Jaynes–Cummings–Hubbard model on the ladder with unequal legs at filling 2

Each site of the infinite ladder with unequal legs (one leg of A sites and one of B sites) holds any number of photons a, and one two-level atom with lowering operator σ, so that n = a†a + σ†σ counts excitations. An A site (1/2 of all) has 2 AA bonds and 1 rung bond, and a B site has 2 BB bonds and 1 rung bond.
H = −Σ_AA K_ij − ¼ Σ_BB K_ij − Σ_rung K_ij + Σ u_i, with K_ij = a_i†a_j + h.c. and u = −40(a†σ + σ†a), to which B sites add 8n.
Bound e, the lowest energy per site at mean density ⟨n⟩ = 2.

Bounds and percentage ranges are rounded outwards (lower ends down, upper ends up), and the tail's coefficients down. Gaps and other percentages come from the printed numbers.

Anderson's bound writes H as a sum of overlapping cluster Hamiltonians h, each at least its lowest level. A chemical potential handles the density: replacing u by v = u + 16.3n shifts e by 32.6. Each h conserves N = Σ n, so small N can be diagonalized (levels at or near the minimum are rounded down, to certified floors). For the tail of large N, h is bounded by a sum of one-site floors, since ±K_ij ≤ n_i + n_j, and a tangent to the lower polariton, −40√n, gives u ≥ −165/4 − (320/33)n before the shift on B.
An AA bond has h = −K₁₂ + (1/3)(v₁ + v₂). For N = 0…7 the lowest levels are 0, −8.409, −15.984, −17.47, −18.16, −18.2372, −17.877, −17.185. For whole n the floor is 1.201n − 13.75 ≥ 1.2n − 13.75 on each end, so h ≥ 1.2N − 27.5, which is at least −17.9 from N = 8 on.
A BB bond has h = −¼K₁₂ + (1/6)(v₁ + v₂). For N = 0…4 the lowest levels are 0, −2.743, −5.2567, −4.325, −3.086. For whole n the floor is 2.1838n − 6.875 ≥ 2n − 6.875 on each end, so h ≥ 2N − 13.75, which is at least −3.75 from N = 5 on.
A rung bond, from A to B, has h = −K₁₂ + (1/3)v₁ + (2/3)v₂. For N = 0…6 the lowest levels are 0, −10.569, −18.492, −18.9368, −18.182, −16.794, −14.987, and none is below −12.873 from there to N = 18. For whole n the floor is 1.201n − 13.75 ≥ 1.2n − 13.75 on A and 8.7353n − 27.5 ≥ 1.2n − 27.5 on B, so h ≥ 1.2N − 41.25, which is at least −18.45 from N = 19 on.
So e ≥ −32.6 + 1/2 × (−18.2372) + 1/2 × (−5.2567) + 1/2 × (−18.9368) ≥ −53.816.

Trial states bound e from above. The best Gutzwiller product of one-site states that was found has probabilities P(0), P(1), … ≈ <0.001, 0.053, 0.310, 0.391, 0.190, 0.048, 0.007, 0.001, <0.001, … with |⟨a⟩| = 1.47 and |⟨σ⟩| = 0.44 on A, and 0.004, 0.889, 0.104, 0.003, <0.001, … with |⟨a⟩| = 0.44 and |⟨σ⟩| = 0.20 on B. From its unrounded amplitudes, on-site energy −49.9047 and hopping −2.843 give e ≤ −52.747. Products of clusters of 2 sites, holding all the rung bonds, give −52.774. Matrix-product states of bond dimension 2, 4, 8 and 12 give −52.837, −52.855, −52.855 and −52.856.

In the table, a cluster's bonds first have equal weights within a class, each with its share of its ends. Then each u, n and bond gets its own weight. The chemical potential is optimized for every entry. Sectors up to the listed N (lower for a row's smaller clusters) are certified one by one, on symmetric states, which hold the lowest level by Perron–Frobenius. An asterisk means that the tail's floor is reached, so a higher N could do better. Gaps from the reweighted bounds to −52.856 are relative to T = 2.90, the size of the hopping energy in the matrix-product state.
clusters | sites | N ≤ | states in the largest sector | e ≥ (equal) | e ≥ (reweighted) | gap | seconds
bonds | 2, 2, 2 | 18 | 72 | −53.783* | −53.306* | 16% | 0.7
pairs of adjacent bonds of one class + rung bonds | 3, 3, 2 | 63 | 8002 | −53.249 | −53.132* | 9.5% | 38
4-rings | 4 | 38 | 73302 | −53.041 | −53.041 | 6.4% | 43

At the optimum the 4-site cluster has N = 8. Thus −53.041 ≤ e ≤ −52.856, and the Gutzwiller bound is too high by 3.7% to 11% of T.

With the hopping scaled by s, using reweighted bonds:
s | e ≥ | Gutzwiller e ≤
1/4 | −51.047 (limited by the tail) | −50.866
1/2 | −51.707 (limited by the tail) | −51.417
3/4 | −52.437 (limited by the tail) | −52.056
5/4 | −54.013 (limited by the tail) | −53.474
3/2 | −54.840 (limited by the tail) | −54.227
2 | −56.554 (limited by the tail) | −55.793
As e is concave in s, the true hopping energy at s = 1 is at least (−56.554 + 52.856)/1 = −3.698 and at most (−52.856 + 51.047)/0.75 = −2.412.